Anticommuting sets for eight Majorana fermions with five couplings

The γᵢ are Hermitian, with γᵢγⱼ + γⱼγᵢ = 2δᵢⱼ, and act on 16 states, of both fermion parities. A string is a Hermitian product such as iγ₁γ₂, and squares to 1. Enclose the lowest eigenvalue E₀ of
  (a) H = −3iγ₄γ₆ + 2iγ₄γ₇ − 3γ₁γ₂γ₄γ₆ + γ₂γ₃γ₄γ₇ + 2γ₄γ₅γ₆γ₈
  (b) H = iγ₄γ₆ − 2iγ₄γ₇ + γ₁γ₂γ₄γ₆ + 3γ₂γ₃γ₄γ₇ − 2γ₄γ₅γ₆γ₈

Bounds are rounded outwards (lower ones down, upper ones up). Percentages come from the rounded numbers as printed.

(a) Giving each term its own lowest eigenvalue, E₀ ≥ −11. These terms anticommute:
  iγ₄γ₆ with iγ₄γ₇, γ₂γ₃γ₄γ₇
  iγ₄γ₇ with γ₁γ₂γ₄γ₆, γ₄γ₅γ₆γ₈
  γ₂γ₃γ₄γ₇ with γ₄γ₅γ₆γ₈
A sum Σ aP of mutually anticommuting strings squares to Σ a², so it is at least −√(Σ a²). Splitting the terms into such groups,
  −3iγ₄γ₆ + γ₂γ₃γ₄γ₇ ≥ −√(9 + 1) = −√10
  −3γ₁γ₂γ₄γ₆ + 2iγ₄γ₇ ≥ −√(9 + 4) = −√13
  2γ₄γ₅γ₆γ₈ ≥ −2
and E₀ ≥ −2 − √10 − √13 ≥ −8.7679.

Putting a = ⟨P⟩ gives Σ⟨P⟩² ≤ 1 on any such set. These inequalities can be added with weights, even where the sets overlap. The weighted sets
  2 × {iγ₄γ₆, iγ₄γ₇}
  3 × {iγ₄γ₇, γ₁γ₂γ₄γ₆}
  1 × {iγ₄γ₆, γ₂γ₃γ₄γ₇}
  2 × {γ₂γ₃γ₄γ₇, γ₄γ₅γ₆γ₈}
add up to 3⟨iγ₄γ₆⟩² + 5⟨iγ₄γ₇⟩² + 3⟨γ₁γ₂γ₄γ₆⟩² + 3⟨γ₂γ₃γ₄γ₇⟩² + 2⟨γ₄γ₅γ₆γ₈⟩² ≤ 8. By Cauchy–Schwarz, with each squared coupling divided by its coefficient in that sum,
  ⟨H⟩² ≤ 8·(9/3 + 4/5 + 9/3 + 1/3 + 4/2) = 1096/15,
so E₀ ≥ −8.5480.

For an upper bound, start from the uniform mixture with iγ₁γ₂ = iγ₅γ₈ = −1, iγ₄γ₆ = 1. With c = cos θ and s = sin θ, U = exp(iθG/2) has U†PU = cP + i·sPG if P anticommutes with G. Apply U in turn for
  G = iγ₆γ₇, c₁ = 40/41, s₁ = −9/41
  G = γ₂γ₃γ₆γ₇, c₂ = 40/41, s₂ = −9/41
Only products of the fixed strings have nonzero means in the starting state, so ⟨iγ₄γ₆⟩ = c₁c₂ = 1600/1681, ⟨iγ₄γ₇⟩ = s₁c₂ = −360/1681, ⟨γ₁γ₂γ₄γ₆⟩ = c₁ = 40/41, ⟨γ₂γ₃γ₄γ₇⟩ = c₁s₂ = −360/1681, ⟨γ₄γ₅γ₆γ₈⟩ = −c₁c₂ = −1600/1681. This gives ⟨H⟩ = −3·(1600/1681) + 2·(−360/1681) − 3·(40/41) − 360/1681 + 2·(−1600/1681) ≤ −8.3283.

Hence −8.5480 ≤ E₀ ≤ −8.3283, a gap of 2.6% of the trial energy's depth below the spectrum's mean (at 0). Numerically (uncertified) E₀ ≈ −8.3579, so the lower bound has 87% of the slack.

(b) Term by term, E₀ ≥ −9. Grouping the terms,
  γ₁γ₂γ₄γ₆ − 2iγ₄γ₇ ≥ −√(1 + 4) = −√5
  3γ₂γ₃γ₄γ₇ − 2γ₄γ₅γ₆γ₈ ≥ −√(9 + 4) = −√13
  iγ₄γ₆ ≥ −1
and E₀ ≥ −1 − √5 − √13 ≥ −6.8417.

The weighted sets
  2 × {iγ₄γ₆, iγ₄γ₇}
  3 × {iγ₄γ₇, γ₁γ₂γ₄γ₆}
  1 × {iγ₄γ₆, γ₂γ₃γ₄γ₇}
  6 × {γ₂γ₃γ₄γ₇, γ₄γ₅γ₆γ₈}
add up to 3⟨iγ₄γ₆⟩² + 5⟨iγ₄γ₇⟩² + 3⟨γ₁γ₂γ₄γ₆⟩² + 7⟨γ₂γ₃γ₄γ₇⟩² + 6⟨γ₄γ₅γ₆γ₈⟩² ≤ 12. By Cauchy–Schwarz,
  ⟨H⟩² ≤ 12·(1/3 + 4/5 + 1/3 + 9/7 + 4/6) = 1436/35,
so E₀ ≥ −6.4054.

For an upper bound, start from the uniform mixture with γ₁γ₂γ₄γ₆ = γ₂γ₃γ₄γ₇ = −1. Apply U in turn for
  G = γ₁γ₂γ₆γ₇, c₁ = 3/5, s₁ = −4/5
  G = iγ₂γ₃γ₅γ₆γ₇γ₈, c₂ = 12/13, s₂ = 5/13
  G = γ₂γ₃γ₆γ₇, c₃ = 40/41, s₃ = −9/41
Then ⟨iγ₄γ₆⟩ = c₂s₃ = −108/533, ⟨iγ₄γ₇⟩ = −s₁c₂c₃ = 384/533, ⟨γ₁γ₂γ₄γ₆⟩ = −c₁ = −3/5, ⟨γ₂γ₃γ₄γ₇⟩ = −c₂c₃ = −480/533, ⟨γ₄γ₅γ₆γ₈⟩ = s₂c₃ = 200/533. This gives ⟨H⟩ = −108/533 − 2·(384/533) − 3/5 + 3·(−480/533) − 2·(200/533) ≤ −5.6956.

Hence −6.4054 ≤ E₀ ≤ −5.6956, a gap of 12% of the trial energy's depth below the spectrum's mean (at 0). Numerically E₀ ≈ −6.1398, so the upper bound has 63% of the slack.